Anticommutation bounds for the Γ model on an 8-site fragment of the kagome lattice

With Pauli matrices X, Y, Z on 8 sites, H is the sum of
YᵢZⱼ + ZᵢYⱼ on i–j = 1–2, 3–5, 4–8, 6–7
XᵢZⱼ + ZᵢXⱼ on i–j = 1–3, 2–4, 5–6, 7–8
XᵢYⱼ + YᵢXⱼ on i–j = 3–6, 4–7
Bound its lowest eigenvalue E₀.

Bounds, including those on the stars' eigenvalues, are rounded outwards (lower ones down, upper ones up). Percentages come from the printed bounds.

The 20 terms alone give E₀ ≥ −20×1 = −20. If strings P anticommute in pairs, (Σ cP)² = Σ c². Split H into such groups, and add up their minima:
  Y₁Z₂ + Z₁X₃ ≥ −√2
  Z₁Y₂ + X₂Z₄ ≥ −√2
  Y₃Z₅ + X₁Z₃ + X₃Y₆ ≥ −√3
  Z₃Y₅ + Z₅X₆ ≥ −√2
  Y₄Z₈ + Z₂X₄ ≥ −√2
  Z₄Y₈ + X₇Z₈ + X₄Y₇ ≥ −√3
  Y₆Z₇ + X₅Z₆ + Y₃X₆ ≥ −√3
  Z₆Y₇ + Z₇X₈ + Y₄X₇ ≥ −√3
So E₀ ≥ −4×√2 − 4×√3 ≥ −12.586.

Halving some terms between two groups does better:
  Y₁Z₂ + Z₁X₃ ≥ −√2
  Z₁Y₂ + Z₂X₄ ≥ −√2
  Y₃Z₅ + X₁Z₃ + 0.5X₃Y₆ ≥ −1.5
  Z₃Y₅ + X₅Z₆ + Y₃X₆ ≥ −√3
  Y₄Z₈ + X₂Z₄ + 0.5X₄Y₇ ≥ −1.5
  Z₄Y₈ + Z₇X₈ + Y₄X₇ ≥ −√3
  Y₆Z₇ + X₇Z₈ + 0.5X₄Y₇ ≥ −1.5
  Z₆Y₇ + Z₅X₆ + 0.5X₃Y₆ ≥ −1.5
So E₀ ≥ −2×√2 − 4×1.5 − 2×√3 ≥ −12.293.

Or split H into stars, each with half of each of one site's bonds. Their lowest eigenvalues are at least −1.367 for {1,2,5,8} and −1.708 for {3,4,6,7}, so E₀ ≥ −12.3.

From above, take a stabilizer state with X₁Z₃ = Z₁X₃ = X₂Z₄ = Z₂X₄ = X₅Z₆ = Z₅X₆ = X₇Z₈ = Z₇X₈ = −1. The other 12 terms average 0, as each anticommutes with one of these (Y₁Z₂ with X₁Z₃, Z₁Y₂ with X₁Z₃, Y₃Z₅ with X₁Z₃, Z₃Y₅ with Z₁X₃, Y₄Z₈ with X₂Z₄, Z₄Y₈ with Z₂X₄, Y₆Z₇ with X₅Z₆, Z₆Y₇ with Z₅X₆, …). So E₀ ≤ −8×1 = −8.

Diagonalization certifies −9.83954 ≤ E₀ ≤ −9.83953. Relative to that upper bound, the groups are 25% off, the stars 25% and the stabilizer state 19%. A moment bound minimizes ⟨H⟩ requiring only ⟨O†O⟩ ≥ 0, for O in the span of 1 and:
  the 24 single Paulis (132 moments after symmetry): E₀ ≥ −17.001, 73% off
  the 20 terms, knowing only which anticommute (Lovász): E₀ ≥ −12.246, 24% off
  the terms, with their true products (83 moments): E₀ ≥ −11.153, 13% off
  + all strings on a site or bond (1329 moments, 1 s): E₀ ≥ −10.143, 3.1% off
  + products of touching terms (1925 moments, 4 s): E₀ ≥ −9.944, 1.1% off
  + products of any two terms (3636 moments, 25 s): E₀ ≥ −9.868, 0.29% off

Uncertified means of each type of term:
term | Lovász | last relaxation | a ground state
YZ | −0.686 | −0.509 | −0.508
ZY | −0.638 | −0.602 | −0.602
XZ | −0.656 | −0.551 | −0.548
ZX | −0.656 | −0.564 | −0.562
XY | −0.353 | −0.389 | −0.389
YX | −0.500 | −0.092 | −0.091